Counting the bound states of the Woods–Saxon well of radius 6

In the continuum in three dimensions, H = −∇² + V(r) (ħ = 1, mass ½), with V(r) = −5/(1 + e^(r − 6)). For E = 0, −1.5 and −3, limit the number N(ℓ) of levels below E with angular momentum ℓ, and the total Σ(2ℓ + 1)N(ℓ).

Limits and their constants are rounded outwards to the digits shown (lower ones down, upper ones up), before being turned into whole counts. The tables' limits and the percentages come from the printed numbers.

In t = ln r, N(ℓ) counts the levels of −d²/dt² − q below −λ², where λ = ℓ + ½ and q = r²(E − V). At E = 0, q = 5r²/(1 + e^(r − 6)), which peaks at r ≈ 5.5. As q ≤ 94.18 ≤ 10.5², only ℓ ≤ 9 can count (Hardy). Each nodal interval needs its own share of ∫q₊^p dt, where q₊ = max(q, 0) (Bargmann for p = 1, otherwise Glaser–Martin–Grosse–Thirring):
∫q₊ dt ≈ 98.212, times 1/2, gives N ≤ 49.11/λ
∫q₊² dt ≈ 5944.2, times 3/16, gives N ≤ 1114.6/λ³
∫q₊⁴ dt ≈ 3.5219×10⁷, times 945/8192, gives N ≤ 4063000/λ⁷
∫√q₊ dt ≈ 16.519, times 2/π, gives N ≤ 10.52, as V is monotonic (Calogero–Cohn)
Solvable wells in t, with y ∝ r^b, give both limits. Morse's c + A(2y − y²) has ⌈(√A − √(λ² − c))/|b| − ½⌉ levels. Pöschl and Teller's c + Ay/(1 + y)² has ⌈(√(A + b²/4) − 2√(λ² − c))/b − ½⌉ levels. A negative count means none. Interval arithmetic proves:
(a) Aimed at ℓ = 6, y = (r/5.5)^(3/2) allows q ≥ −49.67 + 140(2y − y²), so N ≥ ⌈7.388 − 2√(λ² + 49.67)/3⌉.
(b) Aimed at ℓ = 0, y = (r/5.7)² allows q ≥ −0.07 + 83(2y − y²), so N ≥ ⌈4.055 − √(λ² + 0.07)/2⌉.
(c) Aimed at ℓ = 6, y = (r/5.1)⁶ allows q ≤ 31.46 + 316y/(1 + y)², so N ≤ ⌈2.505 − √(λ² − 31.46)/3⌉ for λ² > 31.46.
(d) Aimed at ℓ = 0, y = (r/5)^(5/2) allows q ≤ 0.12 + 384y/(1 + y)², so N ≤ ⌈7.355 − 4√(λ² − 0.12)/5⌉.
The table has the three integral limits that depend on λ, which are to be rounded down, and the lettered ones, which are to be rounded up. Then come the range that all the limits prove, Calogero and Cohn's included, and the true N from a validated node count.
ℓ | p=1 | p=2 | p=4 | (a) | (b) | (c) | (d) | proved | N
0 | 98.3 | 8920 | 521000000 | 2.67 | 3.77 | none | 7.07 | 4–8 | 5
1 | 32.8 | 331 | 238000 | 2.58 | 3.29 | none | 6.19 | 4–7 | 4
2 | 19.7 | 71.4 | 6660 | 2.40 | 2.79 | none | 5.38 | 3–6 | 4
3 | 14.1 | 25.997 | 632 | 2.14 | 2.30 | none | 4.57 | 3–5 | 3
4 | 10.92 | 12.3 | 109 | 1.81 | 1.80 | none | 3.77 | 2–4 | 3
5 | 8.93 | 6.70 | 26.7 | 1.42 | 1.30 | none | 2.97 | 2–3 | 2
6 | 7.56 | 4.06 | 8.29 | 0.99 | 0.80 | 1.42 | 2.17 | 1–2 | 2
7 | 6.55 | 2.65 | 3.05 | 0.52 | 0.30 | 0.85 | 1.37 | 1 | 1
8 | 5.78 | 1.82 | 1.27 | 0.02 | −0.20 | 0.38 | 0.57 | 1 | 1
9 | 5.17 | 1.31 | 0.59 | −0.50 | −0.70 | −0.05 | −0.23 | 0 | 0
The total, 165, is bracketed by 4 + 12 + 15 + 21 + 18 + 22 + 13 + 15 + 17 = 137 and 8 + 21 + 30 + 35 + 36 + 33 + 26 + 15 + 17 = 221. For ℓ ≤ 9, Bargmann alone allows 926, and all the integrals 415. Numerically, as λ rises from ½, N drops at λ ≈ 1.374, 3.079, 4.859, 6.732 and 8.718. These have Σλ ≈ 24.762 and Σλ³ ≈ 1114.2, which are 50% and 99.96% of their Lieb–Thirring limits, 49.11 and 1114.6.

At E = −1.5, q = 5r²/(1 + e^(r − 6)) − 1.5r², which peaks at r ≈ 4.9 and vanishes at 6.85. As q ≤ 54.06 ≤ 7.5², only ℓ ≤ 6 can count. The integrals are about 48.888, 1723.3, 3401100 and 10.727, so N ≤ 24.45/λ, 323.2/λ³, 392400/λ⁷ and 6.83.
(a) Aimed at ℓ = 4, y = (r/4.9)² allows q ≥ −12.81 + 65(2y − y²), so N ≥ ⌈3.531 − √(λ² + 12.81)/2⌉.
(b) Aimed at ℓ = 0, y = (r/4.7)² allows q ≥ −0.08 + 40(2y − y²), so N ≥ ⌈2.662 − √(λ² + 0.08)/2⌉.
(c) Aimed at ℓ = 4, y = (r/4.5)⁶ allows q ≤ 16.4 + 184y/(1 + y)², so N ≤ ⌈1.816 − √(λ² − 16.4)/3⌉ for λ² > 16.4.
(d) Aimed at ℓ = 0, y = (r/3.7)³ allows q ≤ 0.22 + 276y/(1 + y)², so N ≤ ⌈5.061 − 2√(λ² − 0.22)/3⌉.
ℓ | p=1 | p=2 | p=4 | (a) | (b) | (c) | (d) | proved | N
0 | 48.9 | 2590 | 50300000 | 1.72 | 2.37 | none | 4.95 | 3–5 | 3
1 | 16.3 | 95.8 | 23000 | 1.59 | 1.89 | none | 4.12 | 2–5 | 3
2 | 9.78 | 20.7 | 643 | 1.34 | 1.40 | none | 3.43 | 2–4 | 2
3 | 6.99 | 7.54 | 60.99 | 1.02 | 0.90 | none | 2.75 | 2–3 | 2
4 | 5.44 | 3.55 | 10.6 | 0.65 | 0.40 | 1.17 | 2.08 | 1–2 | 1
5 | 4.45 | 1.95 | 2.58 | 0.24 | −0.10 | 0.58 | 1.41 | 1 | 1
6 | 3.77 | 1.18 | 0.81 | −0.18 | −0.60 | 0.13 | 0.74 | 0 | 0
The total, 56, is bracketed by 3 + 6 + 10 + 14 + 9 + 11 = 53 and 5 + 15 + 20 + 21 + 18 + 11 = 90.

At E = −3, q = 5r²/(1 + e^(r − 6)) − 3r², which peaks at r ≈ 4.2 and vanishes at 5.59. As q ≤ 22.77 ≤ 5.5², only ℓ ≤ 4 can count. The integrals are about 19.89605, 293.67, 102500 and 6.7824, so N ≤ 9.949/λ, 55.07/λ³, 11830/λ⁷ and 4.32.
(a) Aimed at ℓ = 0, y = (r/4.2)^(5/2) allows q ≥ 22(2y − y²), so N ≥ ⌈1.376 − 2λ/5⌉.
(b) Aimed at ℓ = 3, y = (r/3.9)⁶ allows q ≤ 7.25 + 72y/(1 + y)², so N ≤ ⌈1.000 − √(λ² − 7.25)/3⌉ for λ² > 7.25.
(c) Aimed at ℓ = 0, y = (r/3.4)³ allows q ≤ 0.17 + 104y/(1 + y)², so N ≤ ⌈2.936 − 2√(λ² − 0.17)/3⌉.
ℓ | p=1 | p=2 | p=4 | (a) | (b) | (c) | proved | N
0 | 19.9 | 441 | 1520000 | 1.17 | none | 2.75 | 2–3 | 2
1 | 6.64 | 16.4 | 693 | 0.77 | none | 1.98 | 1–2 | 1
2 | 3.98 | 3.53 | 19.4 | 0.37 | none | 1.30 | 1–2 | 1
3 | 2.85 | 1.29 | 1.84 | −0.03 | 0.26 | 0.62 | 0–1 | 1
4 | 2.22 | 0.61 | 0.32 | −0.43 | −0.20 | −0.05 | 0 | 0
The total, 17, is bracketed by 2 + 3 + 5 = 10 and 3 + 6 + 10 + 7 = 26.